Thermal correlation of the spin-½ XY ferromagnet in a field on the chain with third neighbours at T = 6

The infinite chain with third neighbours has a site at each integer. Sites that differ by 1 share a bond of type 1, and those that differ by 3 share a bond of type 2. Each site has Pauli matrices X, Y, Z, and H is the sum of −XᵢXⱼ − YᵢYⱼ over bonds of type 1, −(1/2) XᵢXⱼ − (1/2) YᵢYⱼ over bonds of type 2 and −Zᵢ over sites. Bound ⟨X₁X₂⟩, where spin 1 is on the site at 0 and spin 2 is on the site at 1, in any equilibrium state at temperature T = 6 that has all of H's symmetries.

Bounds are rounded outwards (lower ones down, upper ones up), unless marked "about". Gaps come from the printed numbers.

In equilibrium no local operator a can lower the free energy, which gives the energy–entropy balance ⟨a†[H,a]⟩/T ≥ ⟨a†a⟩ ln(⟨a†a⟩/⟨aa†⟩). The right side is convex, and so at least its tangent (1 + t)⟨a†a⟩ − c⟨aa†⟩ whenever c ≥ eᵗ.

Let spins 3, 4, 5, 6, 7 and 8 be those at positions −1, 3, −3, 2, 4 and −2. Then [H, X₁] = 2iZ₁Y₂ + 2iZ₁Y₃ + iZ₁Y₄ + iZ₁Y₅ − 2iY₁ and [H, Z₁] = 2iY₁X₂ + 2iY₁X₃ − 2iX₁Y₂ − 2iX₁Y₃ + iY₁X₄ + iY₁X₅ − iX₁Y₄ − iX₁Y₅, and so on. Symmetry, with complex conjugation, reduces the averages needed below to m₁ = ⟨X₁X₂⟩, m₂ = ⟨Z₁Z₂⟩, m₃ = ⟨X₁X₄⟩, m₄ = ⟨X₂X₃⟩, m₅ = ⟨X₂X₅⟩ and m₆ = ⟨Z₁⟩. Each inequality is scaled to whole numbers.

For a lower bound:
a = X₁X₂ + Y₁Y₂ − Z₁Z₂ has ⟨a†a⟩ = 3 + 4m₁ − 2m₂, ⟨aa†⟩ = 3 + 4m₁ − 2m₂ and ⟨a†[H,a]⟩ = 16m₁ + 16m₃ + 24m₄ + 8m₅, and with t = 0, c = 1 gives 2m₁ + 2m₃ + 3m₄ + m₅ ≥ 0.
a = Z₂ − iX₁Y₂ + iY₁X₂ − Z₁ has ⟨a†a⟩ = 4 − 8m₁ − 4m₂, ⟨aa†⟩ = 4 + 8m₁ − 4m₂ and ⟨a†[H,a]⟩ = −16 + 48m₁ + 16m₂ + 16m₃ − 24m₄ − 8m₅, and with t = 1/4, c = 9/7 gives −53 + 594m₁ + 53m₂ + 56m₃ − 84m₄ − 28m₅ ≥ 0.
a = X₂ + X₁ − iY₁Z₂ − iZ₁Y₂ has ⟨a†a⟩ = 4 + 4m₂, ⟨aa†⟩ = 4 + 8m₁ − 4m₂ and ⟨a†[H,a]⟩ = −8 + 16m₁ − 8m₂ + 16m₃ + 16m₆, and with t = 1/4, c = 9/7 gives −25 + 272m₁ − 241m₂ + 56m₃ + 56m₆ ≥ 0.
The positive operator (1 + X₂X₄)(1 − X₁X₄) gives 1 − m₁ − m₃ + m₄ ≥ 0.
The positive operator (1 + X₂X₅)(1 − X₁X₅) gives 1 − m₁ − m₃ + m₅ ≥ 0.
Added with weights 35, 5, 1, 299, 100, these make 109 + 2913m₁ + 24m₂ + 7m₃ − 16m₄ − 5m₅ + 56m₆ ≥ 0. As no m exceeds 1 in size, m₁ ≥ −217/2913, about −0.074.

For an upper bound:
a = X₂ + X₁Z₂ + iY₁ + iZ₁Y₂ has ⟨a†a⟩ = 4 − 4m₂, ⟨aa†⟩ = 4 + 4m₂ and ⟨a†[H,a]⟩ = 16m₁ + 16m₃, and with t = 1/2, c = 5/3 gives 1 + 4m₁ + 19m₂ + 4m₃ ≥ 0.
a = Z₂ + iX₁Y₂ − iY₁X₂ − Z₁ has ⟨a†a⟩ = 4 + 8m₁ − 4m₂, ⟨aa†⟩ = 4 − 8m₁ − 4m₂ and ⟨a†[H,a]⟩ = 16 + 48m₁ − 16m₂ + 16m₃ + 24m₄ + 8m₅, and with t = 3/2, c = 9/2 gives 8 − 36m₁ − 8m₂ + 2m₃ + 3m₄ + m₅ ≥ 0.
Added with weights 2, 5, these make 42 − 172m₁ − 2m₂ + 18m₃ + 15m₄ + 5m₅ ≥ 0. As no m exceeds 1 in size, m₁ ≤ 41/86, about 0.477.

Imposing this for every a on k connected sites, at 12 equally spaced t up to ±1.1, with stationarity and positive density matrices on k + 1 sites, is a semidefinite program. Gaps are relative to a 14-site cluster's uncertified 0.16.
k | shapes of k sites | unknown averages | m₁ ≥ | m₁ ≤ | gap | time
1 | 1 | 5 | −0.419 | 1.000 | 887% | 0.2 s
2 | 2 | 25 | 0.077 | 0.278 | 126% | 0.2 s
3 | 4 | 171 | 0.109 | 0.226 | 73% | 4 s

At k = 3, the range is [−0.670, 0.670] without the balance inequalities, [0.106, 0.585] with only the negative t, [0.091, 0.227] with only the positive t, and [0.106, 0.232] with four t up to ±0.9. Leaving out stationarity changes neither end by as much as 0.001. At other temperatures, with the t spaced to suit, it is [0.038, 0.045] at T = 24, [0.070, 0.096] at T = 12, [0.140, 0.487] at T = 3 and [0.170, 0.664] at T = 3/2.